Electron capture from hydrogen (n = 3) into O⁷⁺ (n = 16)

An electron in ℝ³ has H = −½Δ − 8/r_A − 1/r_B in atomic units, with A and B fixed R apart. In ξ = (r_A+r_B)/R and η = (r_B−r_A)/R, the level 16uδ of OH⁸⁺ has axial angular momentum m = 2, no node in ξ and 13 nodes in η, and 17vδ has one more in η (the names are those of the united atom). How close do their energies E come for 80 ≤ R ≤ 110?

Bounds are rounded outwards (lower ones down, upper ones up). Percentages and the tables' bounds on the gap come from the printed numbers.

A's n = 16 parabolic state with n₁ = 0, n₂ = 13 has E ≈ −1/8 − 1/R − 39/R² − 1518/R³, and B's n = 3 state with n₂ = 0 has E ≈ −1/18 − 8/R + 288/R³. To order 1/R these uncertified curves meet at 7/(5/72) = 101, and with all their terms at 91.6. Their combinations have 13 + 0 = 13 or 14 nodes in η.

With E = −2p²/R², 2r_Ar_B(H−E) is the sum of X = −∂(ξ²−1)∂ + 4/(ξ²−1) + p²(ξ²−1) − 9Rξ on ξ > 1 and Y = −∂(1−η²)∂ + 4/(1−η²) + p²(1−η²) − 7Rη on |η| < 1. Both levels use X's lowest eigenvalue α, with Y's 14th or 15th β. Those never coincide, so 16uδ and 17vδ can't cross. As α + β grows with p and vanishes at a level, the level is above a trial energy exactly when α + β > 0 there. On Laguerre and Legendre series, X and Y are diagonal plus a sum of squares. Dropping the squares beyond a cut gives exact floors under α and β, and zeroing the coefficients beyond it gives ceilings.
At R = 89.85 and p = 24.19, 16uδ has α ≤ −719.8 and β ≤ 719.6, so α + β ≤ −0.2, and 17vδ has α ≥ −719.9 and β ≥ 720.2, so α + β ≥ 0.3. In Y, 585.2(1−η²) − 629.0η crests at η = −0.54 with the value 754.2, 34.6 above 16uδ's β ≈ 719.6, so the electron has to tunnel from B to A.

At 89.85, cuts at N Laguerre and L Legendre terms give:
N | L | 16uδ | 17vδ | apart by at least | time
3 | 32 | [−0.182, −0.144] | [−0.171, −0.139] | overlap | 50 ms
4 | 35 | [−0.1482, −0.1449] | [−0.1450, −0.1437] | overlap | 50 ms
4 | 38 | [−0.14539, −0.14502] | [−0.14496, −0.14474] | 0.00006 | 60 ms
4 | 41 | [−0.145123, −0.145063] | [−0.144863, −0.144798] | 0.0002 | 60 ms
5 | 41 | [−0.145071, −0.145064] | [−0.144806, −0.144800] | 0.000258 | 60 ms
5 | 45 | [−0.145067, −0.145065] | [−0.144803, −0.144801] | 0.000262 | 70 ms

From 80 to 110 the two trade places. The last column has each one's probability (uncertified) of being on B's side of the crest in Y's potential.
R | 16uδ | 17vδ | gap ≤ | on B
80 | [−0.1563, −0.1562] | [−0.1502, −0.1501] | 0.0062 | 0.97, 0.06
89 | [−0.14584, −0.14583] | [−0.14527, −0.14526] | 0.00058 | 0.91, 0.09
89.5 | [−0.14536, −0.14535] | [−0.14502, −0.14501] | 0.00035 | 0.77, 0.23
89.85 | [−0.1450659, −0.1450658] | [−0.1448013, −0.1448012] | 0.000265 | 0.45, 0.55
90.2 | [−0.14486, −0.14485] | [−0.14452, −0.14451] | 0.00035 | 0.16, 0.84
91 | [−0.14450, −0.14449] | [−0.14376, −0.14375] | 0.00075 | 0.02, 0.98
110 | [−0.140, −0.139] | [−0.129, −0.128] | 0.012 | <0.01, >0.99

A table says nothing between its rows, but the product RE falls as R grows, by the virial theorem. So on a stretch [x, y] the gap is at least (y × 17vδ's floor at y − x × 16uδ's ceiling at x)/y. For instance,
on [102.1, 110], (102.1×0.14 − 110×0.129)/110 ≥ 0.000945;
on [97.4, 102.1], (97.4×0.1422 − 102.1×0.1341)/102.1 ≥ 0.00155;
on [94.5, 97.4], (94.5×0.1431 − 97.4×0.1379)/97.4 ≥ 0.000939;
on [89.86, 89.96], (89.86×0.14505 − 89.96×0.14472)/89.96 ≥ 0.000168;
on [89.76, 89.86], (89.76×0.14513 − 89.86×0.1448)/89.86 ≥ 0.000168;
on [89.65, 89.76], (89.65×0.14522 − 89.76×0.14487)/89.76 ≥ 0.000172;
on [83.2, 86], (83.2×0.1522 − 86×0.1467)/86 ≥ 0.000544;
on [80, 83.2], (80×0.1562 − 83.2×0.1483)/83.2 ≥ 0.00189.
22 stretches prove a gap of at least 0.000150, 39 stretches (3.1 s) prove 0.000240, and 76 stretches (4.9 s) prove 0.000260. So the least gap is in [0.000260, 0.000265], which fixes it to 1.9%; its top end is 0.48% of hydrogen's n = 3 binding energy.

The slopes of the two series differ by 7/R² − 78/R³ − 5418/R⁴ = 0.000676 at R = 89.9. With that, Landau–Zener theory (no bound) gives even odds of capture in one passage at the radial speed π(0.000265)²/(2 ln 2 × 0.000676) = 0.00024.